SU(2) electrons at fillings 1/2, 2/3 and 4/3 of a Landau level that is 90% n = 1 and 10% n = 0, with Rytova–Keldysh screening

Electrons with two degenerate flavours on the infinite plane are confined to a Landau level that is 90% n = 1 and 10% n = 0, with ν particles per flux quantum. Lengths are in magnetic lengths ℓ, and energies in e²/ℓ. The sheet is polarizable, with screening length 6. The pair potential is v(r) = ∫₀^∞ exp(−z) dz/√(r² + 36z²), with transform v̂(k) = 2π/(k(1 + 6k)). The level's form factor is F = 1 − (9/20)x, with x = k². We bound ε, the least interaction energy per particle less the uniform mean field, over all flavour states, in this projected model.

Bounds are rounded outwards: lower ones and their terms down, and upper ones (the trial states' energies) up. Gaps and percentages come from the printed numbers.

The guiding centres Rⱼ have a structure factor s = ⟨|Σⱼ exp(ik·Rⱼ)|²⟩/N ≥ 0, averaged over angles and without the mean density's peak. Write x = k² and [f] = ∫s f exp(−x/2) dx. A particle has on average aₘ = 2ν − 2(−1)ᵐ + [Lₘ] ≥ 0 partners of relative angular momentum m, with Laguerre's Lₘ(x). Swapping a pair's flavours gives −(−1)ᵐ, so the SU(2) generators' structure factor, also nonnegative, has moments [Lₘ]′ = 3 − (3/2)aₘ for even m and −3 + (1/2)aₘ for odd m. Pairs of holes can't be negative in number either, so aₘ ≥ 12 − 12/ν for odd m and 4 − 4/ν for even m. With U = (1 − (9/20)x)² v̂/(4π), ε = ε₀ + [U]/2, where ε₀ = −½∫U exp(−x/2) dx = −0.135764, rounded down. Since s ≥ 0, any W ≤ U has [W] ≤ [U], and any Y ≥ 0 has [Y] ≥ 0. A certificate is a W whose moment the constraints bound from below. Interval arithmetic proves each inequality for all x > 0.

ν = 1/2.
W = 0.003765L₀ + 0.00401L₂ + 0.00069L₃ = 0.008465 − 0.01009x + 0.00608x²/2 − 0.00069x³/6 ≤ U
Y = 0.00001L₀ ≥ 0

x | 0.5 | 1 | 2.5 | 4 | 7 | 10.7 | 15
U | 0.08101 | 0.02161 | 0.00047 | 0.01231 | 0.05177 | 0.1079 | 0.1761
W | 0.00417 | 0.00130 | 0.00044 | 0.00939 | 0.04735 | 0.1077 | 0.1530
Y | 0.00001 | 0.00001 | 0.00001 | 0.00001 | 0.00001 | 0.00001 | 0.00001

So [W] − [Y]′ = 0.01414 − 0.01693ν + 0.00378a₀ + 0.00401a₂ + 0.00069a₃, and ε ≥ −0.13577 + 0.00283 = −0.13294.

ν = 2/3.
W = 0.0034L₀ + 0.00355L₂ + 0.00047L₃ = 0.00742 − 0.00851x + 0.00496x²/2 − 0.00047x³/6 ≤ U

x | 0.5 | 1 | 2.4 | 4 | 7 | 10 | 13.5
U | 0.08101 | 0.02161 | 0.00020 | 0.01231 | 0.05177 | 0.09697 | 0.1521
W | 0.00378 | 0.00131 | 0.00020 | 0.00805 | 0.04250 | 0.09199 | 0.1518

So [W] = 0.01296 − 0.01484ν + 0.0034a₀ + 0.00355a₂ + 0.00047a₃, and ε ≥ −0.13577 + 0.00153 = −0.13424.

ν = 4/3. Use the same certificate.

So [W] ≥ 0.001533 + 0.0034(a₀ − 1) + 0.00355(a₂ − 1) + 0.00047(a₃ − 3), and ε ≥ −0.135764 + 0.000766 = −0.134998.

Upper bounds come from Hartree–Fock states with full flavours and one partly filled. Uniform occupation f of a flavour gives its particles fε₀.

State | ν = 1/2 | ν = 2/3 | ν = 4/3
uniform occupation | −0.0678 | −0.0905 | −0.11313
stripes | −0.1223 (period 5.1) | −0.1261 (period 5.2) | −0.13095 (period 5.2)
triangular Wigner crystal | −0.1239 | −0.1292 (of holes) | −0.13250
triangular crystal of 2-particle bubbles | −0.1247 | −0.1281 (of holes) | −0.13194
triangular crystal of 3-particle bubbles | −0.1234 | −0.1243 (of holes) | −0.13006

Optimized lower bounds follow, first from the pair constraints up to a given m, and last with one group of them left out.

Constraints | ν = 1/2 | ν = 2/3 | ν = 4/3 | Time
s ≥ 0 alone | −0.1358 | −0.1358 | −0.13577 | –
m ≤ 1 | −0.1358 | −0.1358 | −0.13577 | 0.05 s
m ≤ 3 | −0.1329 | −0.1343 | −0.13500 | 0.08 s
m ≤ 5 | −0.1329 | −0.1343 | −0.13500 | 0.1 s
m ≤ 7 | −0.1329 | −0.1343 | −0.13500 | 0.1 s
m ≤ 11 | −0.1329 | −0.1343 | −0.13499 | 0.2 s
m ≤ 15 | −0.1329 | −0.1342 | −0.13497 | 0.2 s
m ≤ 19 | −0.1329 | −0.1342 | −0.13497 | 0.3 s
m ≤ 19 without aₘ ≥ 0 | −0.1358 | −0.1358 | −0.13497 | –
m ≤ 19 without the flavour channel | −0.1329 | −0.1343 | −0.13499 | –
m ≤ 19 without hole pairs | – | – | −0.13577 | –

With gaps relative to the best trial energy:
At ν = 1/2, −0.1329 ≤ ε ≤ −0.1247 (6.6%); at maximal polarization, the pair constraints of the one partly filled flavour give ε ≥ −0.1326.
At ν = 2/3, −0.1342 ≤ ε ≤ −0.1292 (3.9%); at maximal polarization, the pair constraints of the one partly filled flavour give ε ≥ −0.1336.
At ν = 4/3, −0.13497 ≤ ε ≤ −0.13250 (1.9%); at maximal polarization, the pair constraints of the one partly filled flavour give ε ≥ −0.13464.

The first amplitudes at the relaxations' optima are uncertified, and 0 means under 0.0005.

m | 0 | 1 | 2 | 3 | 4 | 5 | 6 | 7
pseudopotential Vₘ | 0.244 | 0.213 | 0.196 | 0.176 | 0.162 | 0.152 | 0.143 | 0.136
ν = 1/2: aₘ with pair constraints | 0 | 1.15 | 0 | 0 | 1.59 | 4.98 | 0 | 0
in the best trial state | 0 | 1.45 | 0 | 1.64 | 0 | 2.28 | 0 | 2.47
ν = 2/3: aₘ with pair constraints | 0 | 2.24 | 0 | 0.10 | 4.01 | 1.58 | 0 | 2.74
in the best trial state | 0 | 2.14 | 0 | 2.70 | 0 | 3.04 | 0 | 2.76
ν = 4/3: aₘ with pair constraints | 1.00 | 4.12 | 1.00 | 3.05 | 3.00 | 3.79 | 1.00 | 4.37